Beyond T2 with three-electron density matrices: cyclic CH₃NS with C–S at 2.5 Å, (6e, 6o)

The model geometry is C1, with these bond lengths in Å: C–N 1.43; C–S 1.79; N–S 1.80; C–H1 1.09; C–H2 1.09; N–H3 1.02. Angles: H1–C–N 115°, H2–C–N 119°, H3–N–C 110°. Dihedrals: S–C–N–H3 −101°, H1–C–N–S −109°, H2–C–N–S 108°. From there C–S is set to 2.5 Å, with the other exactly given coordinates fixed. H is the Coulomb Hamiltonian of 6 electrons in the 6 natural orbitals of a singlet CASSCF/cc-pVDZ solution, with 13 inner orbitals kept full. This finite model is defined by its integrals in double precision, and its lower bounds say nothing about the continuum.

Orbitals (main atomic weights):
1: σ(C–N); N 2p 51%, C 2p 33%
2: σ(N–S); N 2p 51%, S 3p 44%
3: mixed; S 3p 57%, C 2p 38%
4: mixed; C 2p 51%, S 3p 41%
5: σ*(N–S); S 3p 49%, N 2p 35%
6: σ*(C–N); C 2p 36%, N 2p 33%

The determinant Φ with occupations |222000⟩ lies at −491.4254 hartree. E is H's lowest singlet eigenvalue, in millihartree (mEh) from there, and −E will be called the correlation energy. How much of the gap that the two-electron conditions leave do the four three-electron conditions close, and which of them matter?

Energy bounds are rounded outwards (lower ones down, upper ones up). The gaps and percentages that follow come from the printed numbers, except the last sentence's shares, which are rounded to add up to 100%.

⟨H⟩ is linear in the one- and two-electron density matrices (the moments), so its minimum under conditions that every state obeys is a lower bound, here certified in interval arithmetic. The minimizing moments are called the optimum. With annihilators a, occupations n = a†a and their total N, ⟨B†B⟩ ≥ 0 for any linear combination B of monomials aa (D), a†a† (Q) or a†a (G). For aaa (T1) or a†aa (T2), the three-electron terms cancel in ⟨B†B + BB†⟩ ≥ 0. The moments are spin-invariant, and obey the sum rules ⟨X(N − 6)⟩ = ⟨XS_z⟩ = 0 for X = 1 or a†a.

Full CI (175 singlet functions) gives a state Ψ with the leading weights |222000⟩ 0.815, |220200⟩ 0.149, |202020⟩ 0.012, |022002⟩ 0.0054, |211110⟩ 0.0037, |112011⟩ 0.0033. Ψ proves E ≤ −120.8627 and is numerically exact, so a lower bound's gap to that is its own slack. With two-electron moments alone:
conditions | E ≥ | gap | gap over −E | seconds
DQG | −129.06 | 8.1973 | 6.8% | 0.3
DQG+T1 | −123.75 | 2.8873 | 2.4% | 0.6
DQG+T1+T2 | −121.314 | 0.4513 | 0.37% | 3.3

T1 and T2 each ask only that a sum of two squares be positive. With three-electron moments as further unknowns, each square can be held positive alone: ⟨B†B⟩ ≥ 0 for B of type aaa (D3) and a†a†a† (Q3), which add up to T1, and a†aa (E3) and a†a†a (F3), which add up to T2. The sum rules, now also with X = a†a†aa, tie the 20 electron triples to the 15 pairs. The unknowns grow from 372 to 3,067, and the new conditions are matrices of these sizes.
operators | size
D3, Q3, spin 1/2 | 70
D3, Q3, spin 3/2 | 20
E3, F3, spin 1/2 | 216
E3, F3, spin 3/2 | 90

Each line below adds some of them to DQG+T1+T2. An eigenvalue is the least value of a condition's mean square over B with coefficients of norm 1, and the last column has those below −10⁻⁵ of the conditions left out, at the optimum found. That optimum is uncertified. Its three-electron moments do not enter ⟨H⟩ and need not be unique, so one violated inequality can sometimes be mended at no cost, even where the whole condition cannot.
added | E ≥ | gap over −E | share of the DQG+T1+T2 gap closed | seconds | eigenvalues
D3 and Q3 | −121.314 | 0.37% | 0% | 34 | E3 −0.0032, F3 −0.0032
E3 | −120.9446 | 0.068% | 82% | 35 | D3 −0.00002, Q3 −0.00044, F3 −0.00060
F3 | −120.9460 | 0.069% | 82% | 35 | D3 −0.00047, Q3 −0.00002, E3 −0.00062
E3 and F3 | −120.8803 | 0.015% | 96% | 40 | Q3 −0.00001
all four | −120.8792 | 0.014% | 96% | 37 | –

With D3 and Q3, the optimum violates F3, for example on orbitals 1 [σ(C–N)], 3 [mixed] and 6 [σ*(C–N)]. Take B₁ = a†₃↑a†₆↑a₁↓ and B₂ = a†₁↑a†₃↑a₆↓.
rounded mean of | Ψ | optimum
B₁†B₁ = n₁↓(1−n₃↑)(1−n₆↑) = n₁↓ − n₁↓n₃↑ − n₁↓n₆↑ + n₁↓n₃↑n₆↑ | 0.15452 | 0.15400
B₂†B₂ = (1−n₁↑)(1−n₃↑)n₆↓ | 0.00129 | 0.00085
B₁†B₂ = (1−n₃↑)a†₁↑a†₁↓a₆↓a₆↑ | −0.01357 | −0.01305
In the last column the cross term's size exceeds the Cauchy–Schwarz limit √(0.15400×0.00085) = 0.01144. For B = B₁ + 10B₂, ⟨B†B⟩ = 0.15400 + 100×0.00085 − 20×0.01305 = −0.02200, against 0.01212 in Ψ. T2 lets this pass, because the optimum's ⟨BB†⟩ is about 82, which makes up for it. Imposing this 2×2 block alone gains next to nothing.

The optima can be compared with Ψ. In this selection, n with no arrow counts both spins, and S is an orbital's spin.
rounded mean of | Ψ | all four | DQG+T1+T2 | DQG
n₁ | 1.977 | 1.977 | 1.976 | 1.971
n₂ | 1.958 | 1.958 | 1.957 | 1.951
n₃ | 1.684 | 1.684 | 1.684 | 1.686
n₄ | 0.317 | 0.317 | 0.317 | 0.315
n₅ | 0.041 | 0.041 | 0.042 | 0.049
n₆ | 0.023 | 0.023 | 0.024 | 0.028
a†₄↑a†₄↓a₃↓a₃↑ | −0.358 | −0.358 | −0.357 | −0.354
a†₅↑a†₅↓a₂↓a₂↑ | −0.120 | −0.120 | −0.120 | −0.125
a†₆↑a†₆↓a₁↓a₁↑ | −0.081 | −0.081 | −0.082 | −0.087
S₂·S₅ | −0.005 | −0.005 | −0.005 | −0.008
S₁·S₆ | −0.004 | −0.004 | −0.004 | −0.005

So −120.8792 ≤ E ≤ −120.8627. The three-electron conditions divide the gap by about 0.4513/0.0165 = 27, for 11 times the run time. What is left is the sum of the certificate's squares in Ψ. In the one found, before rounding, F3 holds 51%, E3 holds 42%, Q3 holds 4% and D3 holds 3%.